Freezing one spin at a time: a lower bound for a 16-site piece of the square lattice in the Hubbard model

The sites, with one orbital each, lie on a square grid:

 1   2
 3   4   5   6   7
     8   9  10  11
    12  13  14  15
        16

The 22 nearest-neighbour bonds are 1–2, 3–4–5–6–7, 8–9–10–11, 12–13–14–15, 1–3, 2–4, 4–8, 5–9, 6–10, 7–11, 8–12, 9–13, 10–14, 11–15 and 13–16. The Hamiltonian is H = −t Σ hᵢⱼ + Σ εᵢnᵢ + U Σ nᵢ↑nᵢ↓, where hᵢⱼ = Σσ (c†ᵢσ cⱼσ + h.c.) hops along a bond. Here t = 1 and U = 6, so energies are in units of t. The site energy εᵢ is 2 on site 8, and 0 elsewhere.

We bound E₀, the lowest energy of this finite lattice model with 14 electrons, from below using only 16×16 matrices.

Bounds are rounded outwards (lower ones down, upper ones up), unless marked “about”. Gaps and percentages come from the printed numbers.

The one-electron levels are −3.017, −2.228, −1.869, −1.440, −0.685, −0.472, −0.245, 0 (twice), 0.338, 0.685, 1.272, 1.561, 2.027, 2.569 and 3.503, so 14 free electrons close a shell below a gap of 0.245. Minimizing the one-body part and the interaction separately gives about −19.91. From above, the best determinant found, with Sᶻ = 1, gives −7.900 and a matrix-product state of bond dimension 200 gives E₀ ≤ −9.506, a correlation energy of 1.606.

Every multiplet has a state with seven electrons of each spin. Write H = H↑ + H↓, where H↑ has the up spins' one-body terms and half of the interaction. The down electrons don't move in H↑ (a Falicov–Kimball model), so its minimum is found by freezing them on seven sites, raising those by 3, and filling the lowest seven levels. H↓ has the same minimum. There are 11,440 patterns, in 8,437 symmetry classes, and all were bounded in interval arithmetic in 0.4 s. These are the lowest eight and the highest two. A bond is cut if just one of its ends holds a frozen electron.

frozen on | equivalent patterns | bonds cut | moving electrons there | energy ≥
{2, 3, 5, 8, 12, 15, 16} | 1 | 13 | 0.54 | −6.4714
{2, 3, 7, 8, 10, 15, 16} | 1 | 16 | 0.57 | −6.3475
{2, 3, 5, 7, 8, 15, 16} | 1 | 15 | 0.56 | −6.3211
{2, 3, 5, 7, 8, 10, 16} | 1 | 17 | 0.61 | −6.2761
{2, 3, 7, 8, 10, 12, 15} | 1 | 15 | 0.57 | −6.2712
{2, 3, 5, 7, 8, 12, 15} | 1 | 14 | 0.55 | −6.2711
{2, 3, 7, 8, 12, 15, 16} | 1 | 12 | 0.54 | −6.2684
{2, 3, 5, 8, 10, 15, 16} | 1 | 17 | 0.61 | −6.2545
{2, 4, 5, 6, 9, 10, 14} | 2 | 9 | 1.05 | −4.1517
{2, 4, 5, 9, 11, 12, 13} | 2 | 12 | 0.94 | −4.1404

With {2, 3, 5, 8, 12, 15, 16} frozen, the filled levels are −2.707, −1.575, −1.252, −0.591, −0.204, −0.119 and −0.024, and the next is 1.191. Before rounding, the filled levels add up to the table's first energy, so E₀ ≥ 2×(−6.4714) = −12.9428. That closes 67% of the distance from −19.91 to the upper bound and leaves 214% of the correlation energy.

Nothing yet makes the frozen and the moving electrons share one density, as the two spins do at Sᶻ = 0 in any multiplet. Adding Σ wᵢ(nᵢ↑ − nᵢ↓) to H↑ and subtracting it from H↓ leaves H unchanged, and keeps the halves mirror images. A moving electron now pays wᵢ and a frozen one −wᵢ. The table gives mean densities per spin and site for the pattern above, each rounded on its own, and tuned values of w, with w₁ = 0.

equivalent sites | frozen | moving | trial state | w
1 | 0 | 0.89 | 0.48 | 0
2, 3 | 1 | 0.09 | 0.48 | −0.03
4 | 0 | 0.84 | 0.42 | 0.11
5 | 1 | 0.12 | 0.39 | 0.02
6 | 0 | 0.72 | 0.45 | 0.05
7 | 0 | 0.61 | 0.48 | −0.01
8 | 1 | 0.05 | 0.18 | −0.48
9 | 0 | 0.71 | 0.42 | 0.07
10 | 0 | 0.59 | 0.43 | 0.05
11 | 0 | 0.72 | 0.47 | 0.06
12 | 1 | 0.05 | 0.45 | 0.03
13 | 0 | 0.68 | 0.46 | 0.13
14 | 0 | 0.70 | 0.47 | 0.04
15 | 1 | 0.09 | 0.46 | 0
16 | 1 | 0.05 | 0.48 | −0.07

lowest patterns now | bonds cut | filled levels' sum ≥ | Σw over the pattern | energy ≥
{2, 3, 5, 6, 9, 11, 14} | 16 | −5.4651 | 0.18 | −5.6451
{2, 3, 5, 6, 11, 13, 15} | 15 | −5.4411 | 0.2 | −5.6411
{2, 3, 7, 10, 13, 15, 16} | 15 | −5.5975 | 0.04 | −5.6375
{1, 4, 6, 9, 10, 11, 15} | 14 | −5.2950 | 0.34 | −5.6350
{5, 6, 9, 11, 12, 14, 16} | 15 | −5.4345 | 0.2 | −5.6345
{2, 3, 5, 7, 10, 12, 15} | 17 | −5.6044 | 0.03 | −5.6344

So E₀ ≥ 2×(−5.6451) = −11.2902, and the gap shrinks by 48%, to 111% of the correlation energy. For other U and electron numbers N the same steps give:

U | N | a lowest pattern at w = 0 | bonds cut | E₀ ≥ | with tuned w | E₀ ≤ (determinant)
−4 | 14 | {1, 4, 6, 9, 11, 12, 14} | 21 | −39.569 | −39.297 | −36.567
0.5 | 14 | {2, 3, 6, 8, 9, 11, 14} | 18 | −18.782 | −18.464 | −18.294
2 | 14 | {2, 3, 5, 8, 12, 15, 16} | 13 | −16.281 | −15.445 | −13.844
4 | 14 | {2, 3, 5, 8, 12, 15, 16} | 13 | −14.253 | −12.921 | −10.033
8 | 14 | {2, 3, 5, 8, 12, 15, 16} | 13 | −12.042 | −10.177 | −6.634
16 | 14 | {2, 3, 5, 8, 12, 15, 16} | 13 | −10.221 | −8.189 | −4.790
6 | 8 | {2, 8, 12, 16} | 6 | −15.591 | −14.156 | −11.527
6 | 10 | {2, 7, 8, 12, 16} | 8 | −15.691 | −14.269 | −10.997
6 | 12 | {1, 2, 8, 12, 15, 16} | 8 | −14.641 | −13.158 | −9.625
6 | 16 | {2, 3, 5, 7, 8, 10, 13, 15} | 22 | −9.855 | −8.279 | −4.817
6 | 18 | {1, 4, 5, 6, 7, 8, 10, 11, 13} | 14 | −0.461 | 1.625 | 5.383
6 | 20 | {2, 4, 5, 6, 7, 8, 11, 13, 14, 15} | 11 | 9.848 | 11.927 | 15.723